Two-sided Dirac bounds for an inner electron in a screened Th atom

In the continuum in three dimensions (ħ = c = 1, unit mass), the radial Dirac equations are G′ + κG/r = (1 + E − V)F and F′ − κF/r = (1 − E + V)G, with V = −0.657/(r(1 + 0.022r)²). This is a rounded one-electron model for Z = 90, with mc² taken as 511 keV. The less singular solution is taken at r = 0. Bound the lowest level above −1 for κ = −3 (3d5/2) and κ = 2 (3d3/2). Errors are relative to the binding energy 1 − E.

Bounds are rounded outwards (lower ones down, upper ones up). Errors come from the printed numbers.

Eliminating F shows that Q = ∫[(G′ + κG/r)²/(1 + E − V) + (1 − E + V)G²] dr vanishes on an eigenfunction. Its denominator is positive for E > −1, as V ≤ 0. Completing the square with any guess y(r) for −F/G gives Q ≥ ∫(1 + y²)(L − E)G² dr, where L = V + (1 − y² + y′ − 2κy/r)/(1 + y²). So E ≥ inf L. Since Q falls as E rises, any G with Q < 0 at a trial energy under 1 puts a level below it (Talman's minimax). Averages are taken in G². From a simple start, and with coefficients from convex optimization, each step adds the term that does best and can be rounded and proved in interval arithmetic, with near ties going to the shorter formula. A few of the others, picked by rank, are compared with it, using unrounded and uncertified optima. The tables give L at a few radii, the lower bound's error, and the time to round and prove it. Errors are measured from the middle of a validated node count's interval.

Take κ = −3 (3d5/2). As V ≥ −0.657/r, E ≥ √(1 − (0.657/3)²) ≥ 0.9757 (317%).
1. With y = 0.11085 − 0.073r/(50 + r), y′ + 6y/r = 0.6651/r − 0.146(175 + 3r)/(50 + r)² and L ≥ 0.994128, tightest at r ≈ 18.
2. Adding e^(−0.02r) removes 98% of the error. That gain would be 99.6% as large with r e^(−0.05r) and 81% with 1/(1 + r). With y = 0.143 − 0.10946r/(50 + r) − 0.032129e^(−0.02r), y′ + 6y/r = 0.858/r − 0.21892(175 + 3r)/(50 + r)² + 0.00064258(r − 300)e^(−0.02r)/r and L ≥ 0.9941785, tightest at r ≈ 11 and 25.
3. Adding r e^(−0.05r) removes 77% of the error. That gain would be 83% as large with r/(400 + r²) and 14% with 1/(10 + r). With y = 0.29 − 0.30247r/(50 + r) − 0.179098e^(−0.02r) + 0.000906243r e^(−0.05r), y′ + 6y/r = 1.74/r − 0.60494(175 + 3r)/(50 + r)² + 0.00358196(r − 300)e^(−0.02r)/r + 0.00004531215(140 − r)e^(−0.05r) and L ≥ 0.99417931, tightest at r ≈ 9.5, 19 and 34.
A node count gives 0.994179546 < E < 0.994179547.
step | L(6) | L(12) | L(18) | L(28) | L(40) | error | time
1 | 0.994336 | 0.994167 | 0.994128 | 0.994201 | 0.994374 | 0.89% | 0.1 s
2 | 0.9941821 | 0.9941786 | 0.9941789 | 0.9941788 | 0.9941878 | 0.018% | 0.2 s
3 | 0.99418097 | 0.99417937 | 0.99417932 | 0.99417941 | 0.99417992 | 0.0041% | 0.4 s
G = r³ e^(−0.18r) has ⟨V⟩ ≈ −0.02182251 and ⟨0.18²/(1.99425 − V)⟩ ≈ 0.01607175, whose sum is below −0.00575, so E ≤ 0.99425 (1.2%). G = r^2.64 e^(−0.162r) has ⟨V⟩ ≈ −0.022654777 and ⟨(0.36/r + 0.162)²/(1.994189 − V)⟩ ≈ 0.016843713, whose sum is below −0.005811, so E ≤ 0.994189 (0.16%). The Schrödinger equation gives about 0.994329, rest mass included, which these bounds exclude even without the node count.

Take κ = 2 (3d3/2).
1. With y = −0.5 + 0.535r/√(100 + r²), y′ − 4y/r = 2/r − 2.14(75 + r²)/(100 + r²)^(3/2) and L ≥ 0.99224, tightest at r ≈ 7.0 and 22.
2. Adding e^(−0.5r) removes 69% of the error. That gain would be 96% as large with r/√(4 + r²). With y = −0.515 + 0.539r/√(100 + r²) − 0.8e^(−0.5r), y′ − 4y/r = 2.06/r − 2.156(75 + r²)/(100 + r²)^(3/2) + 0.4(8 + r)e^(−0.5r)/r and L ≥ 0.99334, tightest at r ≈ 6.2 and 18.
3. Adding r/(5 + r) removes 83% of the error. That gain would be 99.8% as large with e^(−0.05r). With y = −0.561 + 0.385r/√(100 + r²) − 0.94e^(−0.5r) + 0.23192r/(5 + r), y′ − 4y/r = 2.244/r − 1.54(75 + r²)/(100 + r²)^(3/2) + 0.47(8 + r)e^(−0.5r)/r − 0.23192(15 + 4r)/(5 + r)² and L ≥ 0.993751, tightest at r ≈ 5.2, 11 and 23.
A node count gives 0.99383597 < E < 0.99383598.
step | L(5) | L(11) | L(18) | L(27) | L(40) | error | time
1 | 0.99720 | 0.99340 | 0.99248 | 0.99241 | 0.99349 | 26% | 0.1 s
2 | 0.99414 | 0.99376 | 0.99337 | 0.99391 | 0.99521 | 8.0% | 0.2 s
3 | 0.993762 | 0.993753 | 0.993768 | 0.993767 | 0.993914 | 1.4% | 0.4 s
G = r³ e^(−0.19r) has ⟨V⟩ ≈ −0.02363991 and ⟨(5/r − 0.19)²/(1.993933 − V)⟩ ≈ 0.01757285, whose sum is below −0.006067, so E ≤ 0.993933 (1.6%). G = r^2.55 e^(−0.163r) has ⟨V⟩ ≈ −0.024081991 and ⟨(4.55/r − 0.163)²/(1.9938426 − V)⟩ ≈ 0.017924541, whose sum is below −0.0061574, so E ≤ 0.9938426 (0.11%).

Without the node counts, the best bounds above put E(2) − E(−3) between −0.224 and −0.172 keV, which fixes the sign of this spin–orbit splitting.